¹⁶O in the p1/2–s1/2–d5/2 shell model with a quadrupole force, spin 2

¹⁶O is modelled as two protons and two neutrons outside an inert ¹²C core, in the finite basis of the orbits 0p1/2, 1s1/2 and 0d5/2 at ε = 0, 3.1 and 3.9 MeV. They interact only through the force −0.2 MeV·(r₁r₂/b²)² P₂(cos θ₁₂) between distinct nucleons, for oscillator orbitals of length b. Bound E, the lowest of the 71 levels with spin I = 2 and either parity.

After allowing for any numerical error, bounds are rounded outwards (lower ones down, upper ones up). Gaps come from the printed numbers.

Diagonal elements of the interaction V, in MeV:
p1/2–p1/2, J = 0, 1: 0, 0
p1/2–s1/2, J = 0, 1: 0, 0 (T = 0) and 0, 0 (T = 1)
p1/2–d5/2, J = 2, 3: 0, 0 (T = 0) and 0, 0 (T = 1)
s1/2–s1/2, J = 0, 1: 0, 0
s1/2–d5/2, J = 2, 3: 0.08, −0.40 (T = 0) and −0.08, 0.40 (T = 1)
d5/2–d5/2, J = 0…5: −0.56, −0.37, −0.06, 0.23, 0.28, −0.20
Between J = 0 pairs in p1/2, s1/2, d5/2, V ≈ [0, 0, 0; 0, 0, −0.69; 0, −0.69, −0.56].

Average over all determinants of protons (p1/2)², neutrons (p1/2)². Pair counts times means of the unrounded V, isospin 0 then 1, are 3·0 + 3·0 for p1/2–p1/2. With Σε = 0, this centroid, taken without regard to spin, is 0.00.

H is the sum over 6 pairs of V + (ε₁ + ε₂)/3, whose lowest eigenvalues, with their (J, T), are at least −0.001 (0⁺, 1), −0.001 (1⁺, 0), 1.033 (0⁻, 0) and 1.033 (0⁻, 1). So E ≥ 6·(−0.001) ≥ −0.01. By Yang's bound one pair state holds at most 4·18/(2·20) = 9/5 pairs, so filling the multiplets gives E ≥ (27/5)·(−0.001) + (3/5)·(−0.001) ≥ −0.01.

Minimizing ⟨H⟩ over two-body density matrices that obey necessary conditions gives a lower bound. Coupled to good angular momentum, the matrix has 30 entries, with ⟨I²⟩ = 6 (which fixes the spin only on average). D, Q and G require ⟨O†O⟩ ≥ 0 for O = aa, a†a† and a†a, and T1 and T2 require ⟨O†O + OO†⟩ ≥ 0 for a†a†a† and a†a†a, in blocks labelled by the rank, parity and isospin of O. Where a row's optimum clearly violates a block not yet imposed, one is named.
conditions | blocks, largest size | E ≥ | gap | violated eigenvalue | time
D | 16, 3 | −0.01 | 381% | G(0⁺, 1): −2.0 | 20 ms
DQ | 32, 3 | 0.74 | 308% | G(0⁺, 1): −0.10 | 30 ms
DG | 36, 3 | 1.08 | 275% | – | 30 ms
DQG | 52, 3 | 1.08 | 275% | – | 40 ms
+T1 | 75, 8 | 1.08 | 275% | – | 70 ms
+T2 | 102, 24 | 1.08 | 275% | – | 0.2 s
From above, diagonalization in the better parity sector (108 states, 50 ms) gives 3.91. So 1.08 ≤ E ≤ 3.91 MeV, with the lower bound from the DG row, whose own certificate isn't printed. Gaps to that upper bound are shares of 1.03 MeV, the depth of V's lowest eigenvalue.

In the trial state, the DQG certificate's squares make up its gap of 2.83 MeV (D 64%, G 36%). Of its 20 G blocks, this matters most. Listed, from unrounded values, are the lowest eigenvalue at the DQ optimum, the MeV lost if the block is dropped, and its squares' value in the trial state.
block | eigenvalue | loss | value
(0⁺, 1) | −0.10 | 0.087 | 0.88

The orbits' occupations (uncertified), and the number of pairs in the fullest J = 0 isotriplet:
optimum | p1/2 | s1/2 | d5/2 | pairs
DQ | 3.79 | <0.001 | 0.21 | 2.69
DQG | 3.71 | <0.001 | 0.29 | 2.57
+T1 | 3.71 | <0.001 | 0.29 | 2.57
+T2 | 3.71 | <0.001 | 0.29 | 2.57
diagonalization | 3.00 | 0 | 1.00 | 1.50

The lowest level of each of these spins, with the same H, has these two lower bounds and upper bound:
I | DQG | +T2 | E ≤
0 | −0.01 | −0.01 | 0.01
2 | 1.08 | 1.08 | 3.91
4 | 3.61 | 3.61 | 6.39
6 | 7.59 | 7.59 | 7.61
8 | 14.09 | 15.97 | 16.04
Above the I = 0 level, I = 2 lies at 1.07 to 3.92, I = 4 lies at 3.60 to 6.40 and I = 6 lies at 7.58 to 7.62 MeV, and I = 8 lies above it too. A mixture of the I = 0 and 6 trial states has the same ⟨I²⟩ as I = 2 and an energy of at most 1.10, so no further positivity condition could lift that spin's bound above that energy.